One electron on the bare nuclei of C₅H₇N (SMILES Cc1ccc[nH]1)

The 13 nuclei of C₅H₇N are fixed by this idealized Z-matrix, in bohr and degrees:
C1
C2 C1 2.8
C3 C2 2.6 C1 131
C4 C3 2.65 C2 108 C1 180
C5 C4 2.6 C3 107 C2 0
N6 C5 2.6 C4 108 C3 0
H7 C1 2.05 C2 111 C3 0
H8 C1 2.05 C2 111 C3 −120
H9 C1 2.05 C2 111 C3 120
H10 C3 2.05 C2 126 C1 0
H11 C4 2.05 C3 127 C2 180
H12 C5 2.05 C4 131 C3 180
H13 N6 1.9 C2 125 C1 0
One nonrelativistic electron in ℝ³ has H = −½Δ − Σ Zᵢ/rᵢ in atomic units. We enclose the deepest levels of this ion, C₅H₇N⁴³⁺.

Bounds are rounded outwards (lower ones down, upper ones up). Percentages come from the printed numbers.

Near a nucleus Z, the other 12 attract by Φ + U₁ + U₂ + …, where the multipole Uₗ has the angular mean square (Mₗrˡ)²/(2l+1), so M₁ is the field. Its 1s level should be near e = −Z²/2 − Φ. Distances are shown rounded, but all sums use them unrounded.
C1: Φ = 6/2.8 + 6/4.91 + 6/7.01 + 6/6.88 + 7/4.68 + 3×1/2.05 + 1/5.66 + 1/8.94 + 1/8.67 + 1/5.18 ≈ 8.649, so e ≈ −26.649. The fields, 0.77 from C2, 0.32 from N6, 0.25 from C3, 0.24 from H7 and 8 more, combine to M₁ = 1.34; M₂ = 0.291 and M₃ = 0.215.
C2: Φ = 6/2.8 + 6/2.6 + 6/4.25 + 6/4.21 + 7/2.57 + 3×1/4.02 + 1/4.15 + 1/6.23 + 1/6.15 + 1/3.98 ≈ 11.572, so e ≈ −29.572. The fields, 1.1 from N6, 0.89 from C3, 0.77 from C1, 0.34 from C5 and 8 more, combine to M₁ = 0.962; M₂ = 0.645 and M₃ = 0.292.
C3: Φ = 6/4.91 + 6/2.6 + 6/2.65 + 6/4.22 + 7/4.18 + 1/5.24 + 2×1/6.22 + 1/2.05 + 1/4.21 + 1/6.24 + 1/6.01 ≈ 10.453, so e ≈ −28.453. The fields, 0.89 from C2, 0.85 from C4, 0.40 from N6, 0.34 from C5 and 8 more, combine to M₁ = 1.63; M₂ = 0.522 and M₃ = 0.236.
C4: Φ = 6/7.01 + 6/4.25 + 6/2.65 + 6/2.6 + 7/4.21 + 1/7.74 + 2×1/8.08 + 1/4.20 + 1/2.05 + 1/4.24 + 1/6.04 ≈ 10.009, so e ≈ −28.009. The fields, 0.89 from C5, 0.85 from C3, 0.40 from N6, 0.33 from C2 and 8 more, combine to M₁ = 1.70; M₂ = 0.506 and M₃ = 0.232.
C5: Φ = 6/6.88 + 6/4.21 + 6/4.22 + 6/2.6 + 7/2.6 + 1/8.22 + 2×1/7.62 + 1/6.20 + 1/4.15 + 1/2.05 + 1/4.02 ≈ 10.241, so e ≈ −28.241. The fields, 1.0 from N6, 0.89 from C4, 0.34 from C2, 0.34 from C3 and 8 more, combine to M₁ = 1.75; M₂ = 0.539 and M₃ = 0.261.
N6: Φ = 6/4.68 + 6/2.57 + 6/4.18 + 6/4.21 + 6/2.6 + 1/6.37 + 2×1/5.29 + 1/6.16 + 1/6.19 + 1/4.06 + 1/1.9 ≈ 10.418, so e ≈ −34.918. The fields, 0.91 from C2, 0.89 from C5, 0.34 from C3, 0.34 from C4 and 8 more, combine to M₁ = 1.52; M₂ = 0.550 and M₃ = 0.261.

Cutting space into disjoint balls and their exterior, with Neumann conditions, lowers every level. For a nucleus alone in a ball of radius d, the slopes of hydrogen's regular s and p solutions at Zd give floors, in units of Z²: N (d = 0.8) has its first two levels above −0.503×49 and −0.181×49; C (d = 0.9) has its first two levels above −0.504×36 and −0.183×36; H (d = 0.6) has no level under −2.557. In C2's ball the others attract by at most Σ Z/(distance − 0.9) ≈ 6/1.9 + 6/1.7 + 6/3.35 + 6/3.31 + 7/1.67 + 3×1/3.12 + 1/3.25 + 1/5.33 + 1/5.25 + 1/3.08, which rounds up to 16.5. The exterior's potential is harmonic, so it is lowest on some ball's surface. For each ball, here are that attraction, the floors under its first two levels, and the floor under the potential on its surface.
ball | others | first | second | surface
C1 | 11.8 | −30.0 | −18.4 | −18.5
C2 | 16.5 | −34.7 | −23.1 | −23.2
C3 | 14.6 | −32.8 | −21.2 | −21.3
C4 | 14.0 | −32.2 | −20.6 | −20.7
C5 | 14.4 | −32.6 | −21.0 | −21.1
N6 | 14.1 | −38.8 | −23.0 | −22.9
H13 (the worst H) | 13.6 | −16.2 | – | −15.3
So at most 6 levels lie under ρ = −23.2, set by C2's surface, and the ground energy is at least −38.8, against −968 for the united atom.

With that count, Temple's lower bound lies about σ²/(−23.2 − e) under the energy of a trial function with variance σ². A plain 1s has σ² ≈ M₁²/Z² + 9M₂²/2Z⁴ + 45M₃²/Z⁶. The factor 1 + Σ Uₗ(1/(lZ²) + r/((l+1)Z)), over l ≤ L, cancels those multipoles and gains about 9M₁²/4Z⁴ + 15M₂²/2Z⁶ + 525M₃²/8Z⁸.
C1: σ² ≈ 1.34²/36 + 0.291²/288 + 0.215²/1037 ≈ 0.050, and with every remainder bounded it is at most 0.051, costing 0.051/3.45 = 0.015. Polarizing gains 0.0031 + 1.4×10⁻⁵ + 1.8×10⁻⁶, and leaves σ² ≤ 0.00068, 0.00017, 0.00011 for L = 1, 2, 3.
C2: σ² ≈ 0.962²/36 + 0.645²/288 + 0.292²/1037 ≈ 0.027, and with every remainder bounded it is at most 0.028, costing 0.028/6.37 = 0.0044. Polarizing gains 0.0016 + 6.7×10⁻⁵ + 3.3×10⁻⁶, and leaves σ² ≤ 0.0018, 0.00014, 4.0×10⁻⁵ for L = 1, 2, 3.
C3: σ² ≈ 1.63²/36 + 0.522²/288 + 0.236²/1037 ≈ 0.075, and with every remainder bounded it is at most 0.076, costing 0.076/5.25 = 0.014. Polarizing gains 0.0046 + 4.4×10⁻⁵ + 2.2×10⁻⁶, and leaves σ² ≤ 0.0015, 0.00027, 0.00020 for L = 1, 2, 3.
C4: σ² ≈ 1.70²/36 + 0.506²/288 + 0.232²/1037 ≈ 0.081, and with every remainder bounded it is at most 0.082, costing 0.082/4.81 = 0.017. Polarizing gains 0.0050 + 4.1×10⁻⁵ + 2.1×10⁻⁶, and leaves σ² ≤ 0.0016, 0.00029, 0.00022 for L = 1, 2, 3.
C5: σ² ≈ 1.75²/36 + 0.539²/288 + 0.261²/1037 ≈ 0.086, and with every remainder bounded it is at most 0.087, costing 0.087/5.04 = 0.017. Polarizing gains 0.0053 + 4.7×10⁻⁵ + 2.7×10⁻⁶, and leaves σ² ≤ 0.0017, 0.00034, 0.00026 for L = 1, 2, 3.
N6: σ² ≈ 1.52²/49 + 0.550²/534 + 0.261²/2614 ≈ 0.048, and with every remainder bounded it is at most 0.049, costing 0.049/11.7 = 0.0042. Polarizing gains 0.0022 + 1.9×10⁻⁵ + 7.8×10⁻⁷, and leaves σ² ≤ 0.00074, 7.2×10⁻⁵, 4.1×10⁻⁵ for L = 1, 2, 3.

Lehmann's method treats the 6 functions together: if (H−λ)(H−ρ) is negative on the span of m of them, m levels lie between λ and ρ. Terms between sites are bounded by Cauchy–Schwarz. This and Ritz's upper bounds take 0.8 s of interval arithmetic. The table has each level's enclosure without polarization, its widths before rounding as L grows, and the best enclosure.
level | near | L=0 | widths at L=1, 2, 3 | best | width/Φ
1 | N6 | [−34.9224, −34.9182] | 6×10⁻⁵, 6×10⁻⁶, 3×10⁻⁶ | [−34.920452, −34.920448] | 4×10⁻⁵%
2 | C2 | [−29.5766, −29.5722] | 0.0003, 2×10⁻⁵, 7×10⁻⁶ | [−29.573931, −29.573923] | 7×10⁻⁵%
3 | C3 | [−28.468, −28.453] | 0.0003, 5×10⁻⁵, 4×10⁻⁵ | [−28.45823, −28.45819] | 0.0004%
4 | C5 | [−28.259, −28.240] | 0.0003, 7×10⁻⁵, 5×10⁻⁵ | [−28.24632, −28.24626] | 0.0006%
5 | C4 | [−28.027, −28.009] | 0.0003, 6×10⁻⁵, 5×10⁻⁵ | [−28.01416, −28.01410] | 0.0006%
6 | C1 | [−26.664, −26.649] | 0.0002, 5×10⁻⁵, 3×10⁻⁵ | [−26.65223, −26.65219] | 0.0005%

The C levels spread over at least 2.92, from C2 up to C1. To more digits C5's e is in [−28.2408482, −28.2408481], so level 4 lies between 0.00541 and 0.00548 below it. The balls' −38.8 was 11% too low.